Weighted cluster bounds for the ionic Hubbard model on a two-dimensional net with hexagons and four sites per cell at n = 3/4

Spin-½ electrons move on an infinite two-dimensional lattice with sites A, B, C and D in each cell. Each cell's bonds, with the far end's cell offset in brackets, are of three types:
  α: A–B, B–A(1,0)
  β: A–C, C–A(0,1)
  γ: C–D, D–C(1,0)
Coordination numbers are 4 for A and C, and 2 for B and D.

  H = −Σ_bonds t T_ij + Σ_sites [U d_i + ε n_i],

with T_ij = Σ_σ (c†_iσ c_jσ + h.c.), n_i = n_i↑ + n_i↓ and d_i = n_i↑ n_i↓. Here t = 1 and U = 2; ε = −3 on A and D; ε = 3 on B and C. There are n = 3/4 electrons per site, or 3 per cell, and e is the ground-state energy per site. How well do clusters of 2 to 7 sites, and stars, bound e from below?

Bounds are rounded outwards (lower ones down, upper ones up), and levels are rounded down unless marked “about”. Unless stated otherwise, gaps and percentages come from the printed numbers.

Single bonds. Sharing each site's terms equally among its bonds writes H − μ Σ n_i, with μ = −2.8, as a sum of two-site operators h.
  α, 2 per cell (1 = A, 2 = B): h = −T_12 + 0.5 d_1 + d_2 − 0.05 n_1 + 2.9 n_2. With N = 0 to 4 electrons the lowest levels are 0, −0.3571, −0.2979, 3.0311 and 7.2.
  β, 2 per cell (1 = A, 2 = C): h = −T_12 + 0.5(d_1 + d_2) − 0.05 n_1 + 1.45 n_2. The levels are 0, −0.55, −0.7775, 1.35 and 3.8.
  γ, 2 per cell (1 = C, 2 = D): h = −T_12 + 0.5 d_1 + d_2 + 1.45 n_1 − 0.1 n_2. The levels are 0, 0.675 − 0.025√2561 ≥ −0.5902, −0.5901, 2.775 − 0.025√2041 ≥ 1.6455 and 4.2.
A cell has ⟨Σ n_i⟩ = 3, so e ≥ [2 × (−0.3571) + 2 × (−0.7775) + 2 × (−0.5902) − 2.8 × 3]/4 = −2.9624.

Stars. Give each site its own terms, with μ = −0.8, and half of each of its bonds. Its neighbours then enter through a single orbital 2, with hopping ½√(Σt²).
  A: Σt² = 4 × 1², so h = −T_12 + 2 d_1 − 2.2 n_1, with lowest level −3.9740 at N = 2.
  B: Σt² = 2 × 1², so h = −√0.5 T_12 + 2 d_1 + 3.8 n_1, with lowest level −0.2531 at N = 2.
  C: Σt² = 4 × 1², so h = −T_12 + 2 d_1 + 3.8 n_1, with lowest level −0.4890 at N = 2.
  D: Σt² = 2 × 1², so h = −√0.5 T_12 + 2 d_1 − 2.2 n_1, with lowest level −3.4462 at N = 2.
So e ≥ [−3.9740 − 0.2531 − 0.4890 − 3.4462 − 0.8 × 3]/4 ≥ −2.6406.

Upper bounds come from trial states. Uncorrelated sites, filled at random so as to minimize just the on-site terms, have energy −1.75. A Hartree–Fock state (local spins up to 0.36, a net spin of 0.12 per site) gives e ≤ −2.2503. Separate strips holding 11/12 of the bonds, in matrix-product states of bond dimension 50, give e ≤ −2.1983. A gap is the distance from a lower bound to −2.2503, relative to the energy −1.75 + 2.2503 = 0.5003 gained over the uncorrelated sites.

Anderson's clusters. Averaging a ground state over the lattice's symmetries keeps its energy and gives equivalent terms equal means. So if a cluster operator h has the same total coefficient, for each type of term, as one cell of H − μ Σ n_i, then 4e − 3μ = ⟨h⟩, which is at least the lowest level λ of h over all sectors of particle number and Sᶻ. Each bound has its own best μ, and a cluster's means refer to a mixture of the lowest states of h with the right density. Several clusters (I, II, …) may share h, and then their λ add. In equal sharing, each of them counts once for every symmetric copy that it has per cell. The table gives the lower bound on e when each total is shared equally, and when the shares are optimized. Sites are named by position, so B10 is site B of cell (1,0).
row | sites | shape | bonds | largest sector | equal weights | optimized | gap | seconds
(a) | A00 B00 C00; C00 D00 C10 | path; path | 1α 1β; 2γ | 9 | −2.9203 | −2.8987 | 130% | <0.1
(b) | A00 B00 C00 D00 | path | 1α 1β 1γ | 36 | −2.6564 | −2.6564 | 81% | <0.1
(c) | A00 B00 C00 D00 A10 | path | 2α 1β 1γ | 100 | −2.5778 | −2.5676 | 63% | 0.1
(d) | A00 B00 C00 D00 A10 C10 | 6-ring | 2α 2β 2γ | 400 | −2.4805 | −2.4805 | 46% | 0.1
(e) | A00 B00 C00 D00 A10 B10 C10 | 6-ring, one dangling site | 3α 2β 2γ | 1225 | −2.5186 | −2.4804 | 46% | 2
(f) | A01 B01 D01 C10 A11 B11 C11 | tree | 3α 2β 1γ | 1225 | −2.7140 | −2.5303 | 56% | 2
With equal weights (e) and (f) each lose to some smaller cluster.

Number the sites as listed, from 1. Row (a) has bonds α 12, β 13 in I and γ 12 23 in II. Its optimized weights, at μ = −3.24, round to
  h on I = −2 T_12 − 2 T_13 + 2 d_1 + 2 d_2 + 0.97 d_3 + 0.24 n_1 + 6.24 n_2 + 3.49 n_3.
  h on II = −2(T_12 + T_23)/2 + 1.03(d_1 + d_3)/2 + 2 d_2 + 2.75(n_1 + n_3)/2 + 0.24 n_2.
With 0, 1, 2, … electrons the lowest levels are about 0.00, −1.161, −1.158, 3.35, 8.43, 15.98, 24.91 on I; 0.00, −0.716, −0.716, 0.77, 2.52, 5.52, 9.01 on II. The proved minima give e ≥ [−1.1607 − 0.7164 − 3.24 × 3]/4 ≥ −2.8993. A separate certificate, not shown, has less rounded coefficients, and its own minima over all particle numbers give −2.8987.

Row (c) has bonds α 12 25, β 13, γ 34. Its optimized weights, at μ = −1.74, round to
  h = −1.12 T_12 − 0.88 T_25 − 2 T_13 − 2 T_34 + 2.03 d_1 − 0.03 d_5 + 2 d_2 + 2 d_3 + 2 d_4 − 1.33 n_1 + 0.07 n_5 + 4.74 n_2 + 4.74 n_3 − 1.26 n_4.
The levels are about 0.00, −2.50, −4.49, −4.90, −5.050, −5.050, −4.60, 0.52, 6.74, 13.97, 21.92. The proved minimum gives e ≥ [−5.0505 − 1.74 × 3]/4 ≥ −2.5677. A separate certificate with less rounded coefficients gives −2.5676.

Row (e) has bonds α 12 25 56, β 13 57, γ 34 47. In its certificate, at μ = −1.99, h is the sum over rows of the coefficient times the average of the operators.
operators | equal share | mean at equal shares (uncertified) | optimized coefficient, rounded
T_ij on α bonds, total −2:
  T_12 | 1/3 | 0.57 | −0.99
  T_25 | 1/3 | 0.61 | −1
  T_56 | 1/3 | 0.73 | −0.01
T_ij on β bonds, total −2:
  T_13 | 1/2 | 1.15 | −0.98
  T_57 | 1/2 | 1.11 | −1.02
T_ij on γ bonds, total −2:
  T_34 | 1/2 | 0.76 | −0.99
  T_47 | 1/2 | 0.67 | −1.01
d_i on A, total 2:
  d_1 | 1/2 | 0.51 | 0.96
  d_5 | 1/2 | 0.60 | 1.04
d_i on B, total 2:
  d_2 | 1/2 | 0.003 | 2.06
  d_6 | 1/2 | 0.001 | −0.06
d_i on C, total 2:
  d_3 | 1/2 | 0.02 | 0.99
  d_7 | 1/2 | 0.01 | 1.01
n_i on A, total −1.01:
  n_1 | 1/2 | 1.47 | −0.47
  n_5 | 1/2 | 1.57 | −0.54
n_i on B, total 4.99:
  n_2 | 1/2 | 0.13 | 4.96
  n_6 | 1/2 | 0.09 | 0.03
n_i on C, total 4.99:
  n_3 | 1/2 | 0.31 | 2.45
  n_7 | 1/2 | 0.28 | 2.54
The terms that leave no choice add 2 d_4 − 1.01 n_4.
The levels are about 0.00, −1.67, −2.97, −3.67, −3.951, −3.951, −3.952, −3.949, −3.62, −0.59, 2.74, 6.77, 11.04, 16.60, 23.92. The proved minimum gives e ≥ [−3.9524 − 1.99 × 3]/4 = −2.4806. A separate certificate with less rounded coefficients gives −2.4804. Equal weights let ⟨T_56⟩ exceed ⟨T_12⟩ by 0.16, and the optimum brings both to about 0.51.

Reweighting (e) gains 0.0382, or 14% of its gap at equal weights. By the unrounded bounds of separate runs, reweighting only n_i gives 8% of that gain, only T_ij gives 4% and only d_i gives 3%. Reweighting all but n_i gives 8%, all but T_ij gives 8% and all but d_i gives 99%.

The gap 0.2301 of (e) splits among the terms of H by the difference of their uncertified means:
term | coefficient per site | mean in the bound | in the best trial state | part of the gap
T_ij on α bonds | −0.5 | 0.5067 | 0.5636 | −0.0285
T_ij on β bonds | −0.5 | 1.1137 | 0.6122 | 0.2508
T_ij on γ bonds | −0.5 | 0.7325 | 0.4963 | 0.1181
d_i on A | 0.5 | 0.5293 | 0.5584 | 0.0146
d_i on B | 0.5 | 0.0014 | 0.0026 | 0.0006
d_i on C | 0.5 | 0.0158 | 0.0091 | −0.0034
d_i on D | 0.5 | 0.1929 | 0.2194 | 0.0133
n_i on A | −0.75 | 1.4949 | 1.5199 | −0.0188
n_i on B | 0.75 | 0.0914 | 0.1029 | 0.0086
n_i on C | 0.75 | 0.2929 | 0.1911 | −0.0764
n_i on D | −0.75 | 1.1209 | 1.1861 | −0.0489
These approximate parts add up to 0.2300.

Result: −2.4804 ≤ e ≤ −2.2503, a gap of 46%. The lower bound comes from the separate certificate for row (e).